Three proposed lower bounds for three attracting masses, 1, 1 and 7

In the 3D continuum (ħ = 1), three particles with masses 1, 1 and 7 have
H = p₁²/2 + p₂²/2 + p₃²/14 − 5/r₁₂ − 5/r₁₃ − 2/r₂₃.
E is the bottom of the spectrum at zero total momentum, with no exchange symmetry imposed.
Test these claims.
(a) Pair 13 has at least −175/16, and particle 2, with reduced mass 8/9, is bound best when the pair is one point, so E ≥ −175/16 − (8/9)·7²/2.
(b) Give the pairs 2/9, 8/9 and 8/9 of their own relative kinetic energy, which divides their ground states by those numbers: E ≥ −(25/4)/(2/9) − (175/16)/(8/9) − (7/4)/(8/9).
(c) The local energy of exp(−5r₁₂/2 − 35r₁₃/8 − 7r₂₃/4) is −303/16 − (175/16)·cos θ₁ − (35/8)·cos θ₂ − (35/32)·cos θ₃, with θᵢ the angle at i. A triangle's cosines sum to at most 3/2, at 60°, so E ≥ −303/16 − (175/16 + 35/8 + 35/32)/2.

Final and intermediate bounds are rounded outwards (lower ones down, upper ones up) unless marked otherwise, with their coefficients rounded in the safe direction. Gaps come from the printed bounds.

1. A trial state. Any state's mean energy bounds E from above. Put r₁₂ = x + y, r₁₃ = x + z, r₂₃ = y + z, with volume r₁₂r₁₃r₂₃ dx dy dz. For the weight exp(−αx − βy − γz), let Π = αβγ. In units of 1/Π³, the overlap (the integral of 1) is 2(α + β + γ)(αβ + αγ + βγ) − 4Π, and the integral of 1/r₁₂ is 2α²β² + (α + β + γ)Π. By parts, ψ = e^(−F) has ⟨p²⟩ = ⟨∇²F⟩/2. Take ψ = exp(−r₁₂ − 5r₁₃/2 − 3r₂₃/2).
ψ² has (α, β, γ) = (7, 5, 8), Π = 280 and overlap 2·20·131 − 4·280 = 4120. 1/r₁₂ gives 2·35² + 5600 = 8050, 1/r₁₃ gives 2·56² + 5600 = 11872 and 1/r₂₃ gives 2·40² + 5600 = 8800.
Then p₁² gives 8050 + (5/2)·11872 = 37730, p₂² gives 8050 + (3/2)·8800 = 21250 and p₃² gives (5/2)·11872 + (3/2)·8800 = 42880. The kinetic energy is (1/2)·37730 + (1/2)·21250 + (1/14)·42880 = 227870/7 and the net attraction is 5·8050 + 5·11872 + 2·8800 = 117210.
Multiplying the exponents by λ gives ⟨H⟩ ≤ 7.9012λ² − 28.449λ. At λ ≈ 1.800, E ≤ −28.449²/(4·7.9012) ≤ −25.60.

2. A bound that holds. Each of these momenta is conjugate to its pair's separation, and is squared using p₁ + p₂ + p₃ = 0:
k₁₂ = p₁/3 − 2p₂/3, k₁₂² = p₁²/3 + 2p₂²/3 − 2p₃²/9
k₁₃ = 2p₁/3 − p₃/3, k₁₃² = 2p₁²/3 − 2p₂²/9 + p₃²/3
k₂₃ = 0.8p₂ − p₃/5, k₂₃² = −0.16p₁² + 0.8p₂² + p₃²/5
The kinetic energy is at least 0.629k₁₂² + 0.492k₁₃² + 0.236k₂₃², term by term:
p₁²: (1/3)·0.629 + (2/3)·0.492 − 0.16·0.236 ≤ 1/2
p₂²: (2/3)·0.629 − (2/9)·0.492 + 0.8·0.236 ≤ 1/2
p₃²: −(2/9)·0.629 + (1/3)·0.492 + 0.2·0.236 ≤ 1/14
As ak² − g/r ≥ −g²/(4a), E ≥ −(25/0.629 + 25/0.492 + 4/0.236)/4 ≥ −26.88.

3. The claims.
(a) comes to −32.72 (rounded down), and is sound. In Jacobi coordinates the kinetic energy has no cross term, and at fixed r₁₃ the outer part can be shared as 5 : 2 between two atoms.
(b) comes to −42.40 (rounded down), and is sound. At zero total momentum the pairs' kinetic energies add up to the total with the weights (mᵢ + mⱼ)/9, which are 2/9, 8/9 and 8/9.
(c) comes to −27.14 (rounded up). That's true, as E ≥ −26.88, but the argument fails. With unequal weights the equilateral triangle isn't the worst: the cosine terms reach 175/16 + 35/8 − 35/32 ≈ 14.22, not 8.203.

Result: −26.88 ≤ E ≤ −25.60. Relative to the trial state's total binding, 25.60, the gaps are 5.0% (shared kinetic energy), 27.8% (claim (a)) and 65.6% (claim (b)).